Ising model on the centred square lattice, with J₁, J₂, J₂′ and Y

The infinite centred square lattice consists of the integer points (x, y), of type A where x + y is even and B where it is odd, with metric R² = x² + y². Each site has a spin σ = ±1, and H = Σ J σᵢσⱼ + Σ Y σᵢσⱼσₖσₗ, counting each pair once, with couplings labelled by symmetry class. Y acts on every image of the 4-site cluster (0,0), (1,0), (2,0), (1,1) (2 per site).

class | R² | example | pairs per site
1 | 1 | (0,0) to (1,0), A–B | 2
2 | 2 | (0,0) to (1,1), A–A | 1
2′ | 2 | (1,0) to (0,1), B–B | 1

Bound the ground-state energy per site, E₀, for (J₁, J₂, J₂′, Y) = (3, 1, 1, −1), (−8, 5, 2, 1), (−4, 2, −3, 1) and (4, −2, 4, −1).

With spatial averages C = ⟨σᵢσⱼ⟩ and U = ⟨σᵢσⱼσₖσₗ⟩, the energy per site is E = 2J₁C₁ + J₂C₂ + J₂′C₂′ + 2YU. An inequality that holds in every state of a small cluster can be averaged over all the cluster's symmetry images. That makes it a linear constraint on these moments in any configuration, periodic or not. Below, a, b, c, … are the values on a cluster's sites, in order, and brackets give the classes of their pairs. Each step adds a constraint that the last optimum violates, and minimizes E again. The steps were picked from a wider search, with the final certificate known.

For (3, 1, 1, −1), E = 6C₁ + C₂ + C₂′ − 2U. Term by term, E ≥ −10 at the moments (C₁, C₂, C₂′, U) = (−1, −1, −1, 1).
On the right triangle a (0,0), b (1,0), c (0,1) [ab, ac in class 1; bc in 2′], ⟨(a+b+c)²⟩ = 3 + 4C₁ + 2C₂′ ≥ 1, as the sum is odd, so L₁ = 1 + 2C₁ + C₂′ ≥ 0. It was −2 at the last optimum; now linear programming gives E ≥ −8 at (−1, −1, 1, 1).
On the right triangle a (0,0), b (1,0), c (1,1) [ab, bc in 1; ac in 2], (a+b+c)² ≥ 1 gives L₂ = 1 + 2C₁ + C₂ ≥ 0. It was −2; now E ≥ −6 at (−1, 1, 1, 1).
On a (0,0), b (1,0), c (2,0), d (1,1), add these lines, whose means follow the arrows:
  ab + bc → 2C₁
  −(ad + cd) → −2C₂
  −2abcd → −2U
Over 2⁴ states the least sum is −2, so L₃ = 1 + C₁ − C₂ − U ≥ 0. It was −2; now E ≥ −14/3 at (−1/3, −1/3, −1/3, 1).
On the centred square a (1,−1), b (0,0), c (1,0), d (2,0), e (1,1), add:
  ab + ad + be + de → 4C₂
  −2(abcd + abce + acde + bcde) → −8U
Over 2⁵ states the least sum is −4, so L₄ = 1 + C₂ − 2U ≥ 0. It was −4/3; now E ≥ −4 at (−1/2, 0, 0, 1/2).
The certificate is E + 4 = L₁ + (3/2)L₂ + L₃ + (1/2)L₄, in which no term is negative. From above, a search of periodic cells suggests σ = −1 only where 2x + y ≡ 0, 1 mod 4 (8-site cell). Per cell 12 of 16, 4 of 8 and 4 of 8 pairs are antiparallel, which matches the optimum, so E₀ = −4.
Relative to the ordering energy (a uniformly random configuration’s energy minus this one’s), 4, the gap went 150%, 100%, 50%, 17%, 0, and dropping one constraint reopens it to 25% (L₁), 50% (L₂), 50% (L₃) or 17% (L₄). For general couplings the multipliers are J₂′ on L₁, (3J₁ + J₂ − 3J₂′ + Y)/4 on L₂, (J₁ − J₂ − J₂′ − Y)/2 on L₃ and (J₂ + J₂′ − J₁ − 3Y)/4 on L₄. Varying J₂ alone, the proof holds for −1 ≤ J₂ ≤ 3. Below −1 the structure is beaten by σ = −1 on type A and σ = +1 on type B, with moments (−1, 1, 1, −1). Above 3 it is beaten by σ = −1 only where x ≡ 0 mod 2 (4-site √2×√2 cell), with moments (0, −1, −1, 0).

For (−8, 5, 2, 1), E = −16C₁ + 5C₂ + 2C₂′ + 2U. With L₁ to L₄, E ≥ −25 at (1, −1, −1, −1).
On the sites of L₂, (a−b+c)² ≥ 1 gives L₅ = 1 − 2C₁ + C₂ ≥ 0. It was −2; now E ≥ −15 at (1, 1, −1, −1).
On the sites of L₁, (b+c−a)² ≥ 1 gives L₆ = 1 − 2C₁ + C₂′ ≥ 0. It was −2; now E ≥ −11 at (1, 1, 1, −1).
On the sites of L₃, add:
  −(ab + bc) → −2C₁
  −(ad + cd) → −2C₂
  2abcd → 2U
Over 2⁴ states the least sum is −2, so L₇ = 1 − C₁ − C₂ + U ≥ 0. It was −2; now E ≥ −29/3 at (1/3, −1/3, −1/3, −1).
On the sites of L₄, add:
  ab + ad + be + de → 4C₂
  2(abcd + abce + acde + bcde) → 8U
Over 2⁵ states the least sum is −4, so L₈ = 1 + C₂ + 2U ≥ 0. It was −4/3; now E ≥ −9 at (1/2, 0, 0, −1/2).
The certificate is E + 9 = (11/2)L₅ + 2L₆ + L₇ + (1/2)L₈. Take σ = −1 only where y ≡ 0, 1 mod 4 (8-site cell). Per cell 4 of 16, 4 of 8 and 4 of 8 pairs are antiparallel, which matches the optimum, so E₀ = −9.
Relative to the ordering energy, 9, the gap went 178%, 67%, 22%, 7.4%, 0, and dropping one constraint reopens it to 111% (L₅), 22% (L₆), 22% (L₇) or 7.4% (L₈). The simpler choice of σ = −1 only where x ≡ 0 mod 2 (4-site √2×√2 cell) has moments (0, −1, −1, 0), so the certificate's nonzero term is L₇ = 2, and it lies 2 above the lower bound.

For (−4, 2, −3, 1), E = −8C₁ + 2C₂ − 3C₂′ + 2U. With L₁ to L₈, E ≥ −8 at (1/2, 0, 1, −1/2).
The certificate is E + 8 = (13/4)L₅ + (3/2)L₇ + (1/4)L₈ + 3(1 − C₂′). Take σ = +1 only at (0,0), with periods (2,2), (2,−2) (8-site 2×2 cell). Per cell 4 of 16, 4 of 8 and 0 of 8 pairs are antiparallel, which matches the optimum, so E₀ = −8.
Relative to the ordering energy, 8, dropping one constraint reopens the gap to 63% (L₅), 38% (L₇) or 4.2% (L₈). For general couplings the multipliers are (J₂ − 3J₁ − Y)/4 on L₅, (Y − J₁ − J₂)/2 on L₇, (J₁ + J₂ + 3Y)/4 on L₈ and −J₂′ on (1 − C₂′). Varying Y alone, the proof holds for 2/3 ≤ Y ≤ 14. Below 2/3 the structure is beaten by σ = +1 everywhere, with moments (1, 1, 1, 1). Above 14 it is beaten by σ = −1 on type A and σ = +1 on type B, with moments (−1, 1, 1, −1).

For (4, −2, 4, −1), E = 8C₁ − 2C₂ + 4C₂′ − 2U. With L₁ to L₈, E ≥ −6 at (0, 1, −1, 0).
The certificate is E + 6 = 3L₁ + 2L₃ + (1 + C₂′). Take σ = −1 only at (1,−1), (0,0), (1,0), (1,1), (1,2), (1,4), with periods (2,0), (0,6) (12-site cell). Per cell 12 of 24, 4 of 12 and 12 of 12 pairs are antiparallel, and the moments are (0, 1/3, −1, 2/3), so E₀ = −6.
Relative to the ordering energy, 6, dropping one constraint reopens the gap to 100% (L₁) or 33% (L₃). The simpler choice of σ = −1 only where 2x + y ≡ 0, 1 mod 4 (8-site cell) has moments (−1/2, 0, 0, 1/2), so the certificate's nonzero term is 1 + C₂′ = 1, and it lies 1 above the lower bound.

The searches whose results were kept took 0.4 s.